An infinite doubly bridged ribbon of BeH₂, with a cell of 4.7 bohr and model ions

The chain runs along x with period a = 4.7 bohr, and each cell holds Be at (0, 0, 0) and H at ±(1/2, 2.25, 0), given as (x/a, y, z) with y and z in bohr. The atoms are clamped model ions, with Z = 2, r_c = 1 for Be, and Z = 1, r_c = 0 for H (a bare nucleus). They repel as point charges, and attract an electron by −Z[erf(2r/r_c + 2) + erf(2r/r_c − 2)]/2r. Electrons, N = 4 per cell, move in all of three-dimensional space with kinetic energy p²/2 and repulsion 1/r (atomic units). Bound the ground-state energy per cell, e, in the limit of long periodic supercells. Then do the same for a second geometry (chain of edge-sharing tetrahedra), with N = 8. That chain runs along x with period a = 8.4 bohr, and each cell holds Be at ±(1/4, 0, 0) and H at ±(0, 2.45, 0), ±(1/2, 0, 2.45), given as (x/a, y, z) with y and z in bohr.

Bounds are rounded outwards (lower ones down, upper ones up). Gaps, percentages and bounds on energy differences come from the printed numbers.

From below. Replace the repulsion by erf(r/s)/r with s = 2.1, which is smaller and has a positive Fourier transform. Its energy then lies above its tangent at any reference charge (Onsager). Neutralize each ion by Gaussian clouds ∝ exp(−r²/w²), with the charges Be 2 (w = 2.3); H 1 (w = 0.7). The electrons become independent, and a cloud of charge q adds q erf(r/√(w² + s²))/r to its ion's potential, which makes it short-ranged:

r | 0.6 | 1 | 3 | 4 | 6
Be | 0.29 | −0.30 | −0.12 | −0.035 | −0.0021
H | −1.2 | −0.52 | −0.018 | −0.0027 | ≈ 0

The constants per cell are −N/(s√π) = −1.0746 for the electrons' self-energy, −1.0689 for the clouds', and 0.4454 from the leftover repulsions Σqq′ erfc(d/√(w² + w′² + s²))/d between sites at distance d. They come from these pairs, at unrounded d:

pair | d | number per cell | energy
Be–H | 3.253 | 4 | 0.3676
H–H | 4.500 | 1 | 0.0014
Be–Be | 4.700 | 1 | 0.0732
H–H | 4.700 | 2 | 0.0018
others | – | – | 0.0014

Neumann walls can only lower the levels, so cut space at a centred tube of cross-section 13 × 12. Outside it the potential exceeds −0.0028, so nothing there lies below the Fermi level, −0.167. Each screened ion's potential is negative from the walls on, so adding its mirror images lowers the potential inside and makes it periodic. Those bands are certified with 4479 cosine and plane waves, where a Schur complement for the others costs 0.032, and on 30 k-points, where concavity in k costs 0.00099. With both allowances they sum to at least −1.1732, and the occupied ones, with all but the farthest waves' part of that complement, are:

band | parity | near k = 0 | sampled range | electrons | energy
1 | even in y, even in z | −0.410 | −0.410 to −0.282 | 2 | −0.7105
2 | odd in y, even in z | −0.273 | −0.273 to −0.167 | 2 | −0.4514
The energies total −1.1619. Concavity, the farthest waves and rounding take off another 0.0113.

From above. Take Bloch orbitals that vanish on the walls (4018 waves, periodic parts frozen around each of 10 k-points). Confining the electric field to the tube can only raise its energy (Thomson), which bounds the electrostatics by an Ewald sum over mirror images, whose cores only repel. The freezing damps exchange at separation r by no more than a factor 1 − (r/25)², and what lies beyond is negative and dropped.

trial state | kinetic | ions and Hartree ≤ | exchange ≤ | e ≤ | time
unpolarized | 1.5303 | −2.5063 | −1.0579 | −2.033 | 2 s

The lower bound depends on the clouds as follows, each with its own s. The sums list the three constants in the order above, and gaps are relative to the trial state's exchange energy.

clouds | s | constants + bands | e ≥ | gap to −2.033, over 1.0579 | time
points (w = 0) | 2.5 | −0.9027 − 1.3541 + 0.1741 − 0.9574 | −3.041 | 95% | 12 s
Be 2 (w = 2.3); H 1 (w = 0.7) | 2.1 | −1.0746 − 1.0689 + 0.4454 − 1.1732 | −2.872 | 79% | 12 s
Be 2 (w = 2.3); H 0.6 (w = 0.54) + 0.4 (w = 0.94) | 2.1 | −1.0746 − 1.0665 + 0.4475 − 1.1779 | −2.872 | 79% | 12 s

At fixed clouds, s trades two losses, measured here in the best trial state: the dropped repulsion erfc(r/s)/r, mirror images included, and the energy of the density's fluctuations about its mean.

s | dropped repulsion | fluctuations | constants + bands | e ≥
0.95 | 0.115 | 1.43 | −2.3755 − 1.4884 + 0.2271 − 0.1873 | −3.825
1.5 | 0.248 | 0.664 | −1.5045 − 1.2579 + 0.3114 − 0.5546 | −3.006
2.1 | 0.427 | 0.347 | −1.0746 − 1.0689 + 0.4454 − 1.1732 | −2.872
2.6 | 0.597 | 0.221 | −0.8680 − 0.9475 + 0.5870 − 1.7094 | −2.938
3.2 | 0.821 | 0.140 | −0.7052 − 0.8315 + 0.7850 − 2.3594 | −3.112

The walls can also be moved in. The spreads are the electrons' uncertified rms y and z.

tube | potential outside ≥ | e ≥ (Neumann) | spread | e ≤ (Dirichlet) | spread
10 × 9 | −0.041 | −2.900 | 2.20, 1.04 | −1.997 | 2.07, 1.07
11 × 10 | −0.018 | −2.882 | 2.17, 1.02 | −2.019 | 2.11, 1.09
13 × 12 | −0.0028 | −2.872 | 2.15, 1.01 | −2.033 | 2.16, 1.12

So −2.872 ≤ e ≤ −2.033, a gap of 0.210 per electron. Per cell it is 79% of the trial exchange energy and 41% of the upper bound's size. Narrowing the tube to 10 × 9 costs 0.028 below and 0.036 above. At s = 2.1 the two losses make up 50.9% and 41.4% of the gap, and the band sum's allowances 3.9%, which leaves 3.8% for the rest.

The second chain. With s = 2.1 and the clouds Be 2 (w = 2.2); H 1 (w = 0.9), the pair terms include 0.745 from 8 Be–H at 3.227, 0.216 from 2 Be–Be at 4.200, 0.002 from 2 H–H at 4.900, 0.003 from 8 H–H at 5.445 and 0.006 from 8 Be–H at 6.760. In a tube of 13 × 13, the floor outside is −0.0046 and the bands fill to −0.264:

band | parity | near k = 0 | sampled range | electrons | energy
1 | even in y, even in z | −0.432 | −0.432 to −0.377 | 2 | −0.827
2 | even in y, even in z | −0.282 | −0.376 to −0.282 | 2 | −0.641
3 | odd in y, even in z | −0.269 | −0.269 to −0.264 | 2 | −0.533
4 | even in y, odd in z | −0.269 | −0.269 to −0.264 | 2 | −0.533
The energies total −2.534. Concavity, the farthest waves and rounding take off another 0.074.

trial state | kinetic | ions and Hartree ≤ | exchange ≤ | e ≤ | time
unpolarized | 2.930 | −4.937 | −2.097 | −4.10 | 5 s

clouds | s | constants + bands | e ≥ | gap to −4.10, over 2.097 | time
points (w = 0) | 2.5 | −1.805 − 2.708 + 0.376 − 2.115 | −6.26 | 103% | 18 s
Be 2 (w = 2.2); H 1 (w = 0.9) | 2.1 | −2.149 − 2.121 + 0.973 − 2.608 | −5.91 | 86% | 19 s
Be 1.1 (w = 2.2) + 0.9 (w = 2.3); H 0.6 (w = 0.62) + 0.4 (w = 1.3) | 2.1 | −2.149 − 2.097 + 1.015 − 2.673 | −5.91 | 86% | 19 s

s | dropped repulsion | fluctuations | constants + bands | e ≥
0.95 | 0.220 | 2.86 | −4.751 − 2.808 + 0.500 − 0.520 | −7.58
1.5 | 0.480 | 1.33 | −3.009 − 2.454 + 0.683 − 1.383 | −6.17
2.1 | 0.832 | 0.695 | −2.149 − 2.121 + 0.973 − 2.608 | −5.91
2.6 | 1.17 | 0.443 | −1.736 − 1.893 + 1.277 − 3.693 | −6.05
3.2 | 1.64 | 0.279 | −1.410 − 1.667 + 1.702 − 5.037 | −6.42

tube | potential outside ≥ | e ≥ (Neumann) | spread | e ≤ (Dirichlet) | spread
10 × 10 | −0.062 | −5.97 | 1.78, 1.78 | −4.02 | 1.71, 1.71
11 × 11 | −0.028 | −5.93 | 1.76, 1.76 | −4.07 | 1.74, 1.74
13 × 13 | −0.0046 | −5.91 | 1.74, 1.74 | −4.10 | 1.78, 1.78

So −5.91 ≤ e ≤ −4.10, a gap of 0.226 per electron. Per formula unit (1 in the first cell and 2 in the second), the second energy minus the first lies between −0.93 and 0.83, though the upper bounds alone differ by −0.02.